A pseudospin-5/2 Bose gas with collision energies 5, 0, 2: bounds for all particle numbers

N bosons share the 6 states of a pseudospin f = 5/2, such as the lowest Landau level of a sphere with 5 vortices. With n_F the number of pairs of total spin F = 1, 3, 5,
H = 5 n₁ + 2 n₅.
Bound the ground-state energy E_N for every N, and the energy per pair e = lim 2E_N/N².

After allowing for any numerical error, bounds are rounded outwards (lower ones down, upper ones up). Gaps and percentages come from the printed numbers.

The energy per pair is linear in the fractions x_F of pairs with each F, and any condensate bounds it from above. In one Zeeman state the x_F are squared Clebsch–Gordan coefficients, and the energies are about 2 for |5/2⟩, 1.111 for |3/2⟩ and 2.238 for |1/2⟩. The lowest has x = (0, 4/9, 5/9) and the energy 10/9. Among all superpositions of two Zeeman states, the following have the two lowest interior minima. The state √p |5/2⟩ + √(1 − p) |−1/2⟩ has 2 p² + (47/21) (1 − p)² + (2/3) p(1 − p), which is 11/9 ≤ 1.223 at p = 8/15. The state √p |5/2⟩ + √(1 − p) |1/2⟩ has 2 p² + (47/21) (1 − p)² + (16/9) p(1 − p), which is 418/279 ≤ 1.499 at p = 17/31. A search over all 6 amplitudes finds nothing below the best of these, so e ≤ 1.112, with x ≈ (0, 0.444, 0.556).

For k = 1, …, 5, the rank-k multipole's square, N + 2 Σ R_k(F) n_F with the 6j symbol R_k(F) = 6{5/2 5/2 F; 5/2 5/2 k}, isn't negative. So G_k = Σ R_k(F) x_F ≥ −1/(N − 1), which tends to 0. Minimizing over the x_F under such conditions bounds e from below. Start from e ≥ 0 at x₃ = 1, and each time impose the violated one that gains most.
1. G₂ = (46 x₁ − 29 x₃ + 25 x₅)/70 is −29/70 there. Imposing G₂ ≥ 0 gives e ≥ 1.074, at x₃ = 25/54 and x₅ = 29/54. In its place, G₁ (which was −0.31) would give 0.611.
All 5 now hold. As Σ x_F = 1,
5 x₁ + 2 x₅ = 29/27 + (70/27) G₂ + (20/9) x₁,
so for every N, (29/27) N(N − 1) − (70/27) N ≤ 2E_N ≤ (10/9) N(N − 1).

Unrounded, the best condensate has G₁ ≈ 0.26, G₂ ≈ 0.014, G₃ ≈ 0.23, G₄ ≈ 0.21, G₅ ≈ 0.054. With its energy rounded up to 1.112, the excess of 0.038 over 1.074 comes from the certificate's terms (multiplier times value in the unrounded state), led by (70/27)·0.0143 for G₂ (98%). The other 2% is rounding.

Any q of the bosons have at least the q-particle ground energy, so that energy per pair also bounds e. It can be taken for the plain H, or after subtracting the best multiples of the G_k.
q | levels | e ≥, plain | e ≥, with G_k | gap | time
2 | 3 | 0.000 | 1.074 | 5.8% | <1 ms
3 | 6 | 0.555 | 1.074 | 5.8% | 90 ms
4 | 12 | 0.740 | 1.074 | 5.8% | 30 ms
6 | 32 | 0.888 | 1.074 | 5.8% | 30 ms
8 | 73 | 0.952 | 1.074 | 5.8% | 40 ms
12 | 252 | 1.010 | 1.074 | 5.8% | 90 ms
Gaps are shares of 37/21 − 1.112, the gain over the mean pair energy. So 1.074 ≤ e ≤ 1.112. With the energy capped at that upper bound, the linear program proves that the optimal condensate has x₁ ≤ 0.018 and a spin per boson, √(8.75 G₁), of 1.33 to 1.51.

At finite N, the bounds on E_N are:
N | ≥ (same certificate) | ≥ (linear program at this N) | ≤ (diagonalization) | ≤ (condensate)
9 | 27.0 | 27.0 | 35.1 | 40.0
12 | 55.3 | 55.3 | 66.7 | 73.4
16 | 108.1 | 108.1 | 124.5 | 133.4
24 | 265.3 | 265.3 | 293.4 | 306.7
40 | 785.9 | 785.9 | 844.5 | 866.7